Anisotropic two-mode Rabi model with a Kerr term: third level of a sector

A doublet (σz = ±1, σ₊ = σ₋† = |↑⟩⟨↓|) couples to untruncated oscillators a and b. In units of a's quantum,
H = a†a + b†b + σz + 0.1a†²a² + 0.6(abσ₊ + a†b†σ₋) + 0.4(a†b†σ₊ + abσ₋).
Enclose the third-lowest eigenvalue E among the states that H connects to |0,0,↓⟩ (no quanta in a, none in b).

Bounds are rounded outwards (lower ones down, upper ones up). Gaps come from the printed numbers.

abσ₊ annihilates |0,0,↓⟩, and a†b†σ₊ and a†b†σ₋ alternately generate |0,0,↓⟩, |1,1,↑⟩, |2,2,↓⟩, |3,3,↑⟩, |4,4,↓⟩, …. In this chain d(n) = ⟨n|H|n⟩ and β(n) = ⟨n−1|H|n⟩², counting sites from 0.
|2j,2j,↓⟩: d(2j) = 2j + 2j − 1 + 0.1(2j)(2j−1) = 0.4j² + 3.8j − 1, β(2j) = 0.36(2j)².
|2j+1,2j+1,↑⟩: d(2j+1) = (2j+1) + (2j+1) + 1 + 0.1(2j+1)(2j) = 0.4j² + 4.2j + 3, β(2j+1) = 0.16(2j+1)².
Thus d = −1, 3, 3.2, 7.6, 8.2, 13, 14, 19.2, … and β = 0, 0.16, 1.44, 1.44, 5.76, 4, 12.96, 7.84, ….

For any weight q > 0, a link can lower the energy by at most qψ(n)² + (β/q)ψ(n−1)², by a completed square. So H ≥ diag R, with R(n) = d(n) − q(n) − β(n+1)/q(n+1) and q(0) = 0. For the tail, q(2j) = 0.8(2j) and q(2j+1) = 1.25(2j+1) give
R(2j) = 0.4j² + 3.8j − 1 − 0.8(2j) − 0.128(2j+1) = 0.4j² + 1.944j − 1.128,
R(2j+1) = 0.4j² + 4.2j + 3 − 1.25(2j+1) − 0.45(2j+2) = 0.4j² + 0.8j + 0.85.
Beyond site 7, R(n) ≥ R(9) = 10.45 ≥ x = 3.992, so there the pivots of H − x, eliminated inwards by p(n) = d(n) − x − β(n+1)/p(n+1), are at least q(n). From q(8) = 6.4, rounding down:
p(7): 15.208 − 23.04/6.4 → 11.608
p(6): 10.008 − 7.84/11.608 → 9.332
p(5): 9.008 − 12.96/9.332 → 7.619
p(4): 4.208 − 4/7.619 → 3.682
p(3): 3.608 − 5.76/3.682 → 2.043
p(2): −0.792 − 1.44/2.043 → −1.497
p(1): −0.992 + 1.44/1.497 → −0.031
p(0): −4.992 + 0.16/0.031 → 0.169
With two negative pivots, Sylvester's law of inertia allows at most two levels below x, so E ≥ 3.992.

Cutting the chain after site 7 can only raise each level (Ritz). At x = 3.995, rounding up:
p(7): 15.205 → 15.205
p(6): 10.005 − 7.84/15.205 → 9.49
p(5): 9.005 − 12.96/9.49 → 7.64
p(4): 4.205 − 4/7.64 → 3.682
p(3): 3.605 − 5.76/3.682 → 2.041
p(2): −0.795 − 1.44/2.041 → −1.5
p(1): −0.995 + 1.44/1.5 → −0.035
p(0): −4.995 + 0.16/0.035 → −0.423
Three are negative, so E < 3.995.

Likewise, with more digits and enough sites to converge, for levels 1 to 4:
level | uncoupled | lower | upper
1 | −1 | −1.0434 | −1.0433
2 | 3 | 1.7783 | 1.7784
3 | 3.2 | 3.9932 | 3.9933
4 | 7.6 | 5.5250 | 5.5251
Levels 3 and 4 stay at least 1.53 apart.

Levels 2 to 4 have the mean spacing D ≈ 1.87. Each row is a separate certificate, whose pivots keep more digits than the worked ones.
last site kept | lower (pivots) | upper (chain cut there) | gap/D | time
2 | 2.05 (tail) | 4.32 | 1.2 | 3 ms
3 | 3.96 | 4.12 | 0.086 | 4 ms
5 | 3.9877 | 3.9970 | 0.0050 | 5 ms
6 | 3.99306 | 3.99348 | 2.2e-4 | 3 ms
8 | 3.9932219 | 3.9932240 | 1.1e-6 | 3 ms
10 | 3.9932228770 | 3.9932228821 | 2.7e-9 | 4 ms
(tail): set by the least R further out.

The uncertified eigenvector's largest weights are 51% on |1,1,↑⟩, 33% on |2,2,↓⟩ and 11% on |3,3,↑⟩, with ⟨a†a⟩ ≈ 1.71, ⟨b†b⟩ ≈ 1.71 and ⟨σz⟩ ≈ 0.246.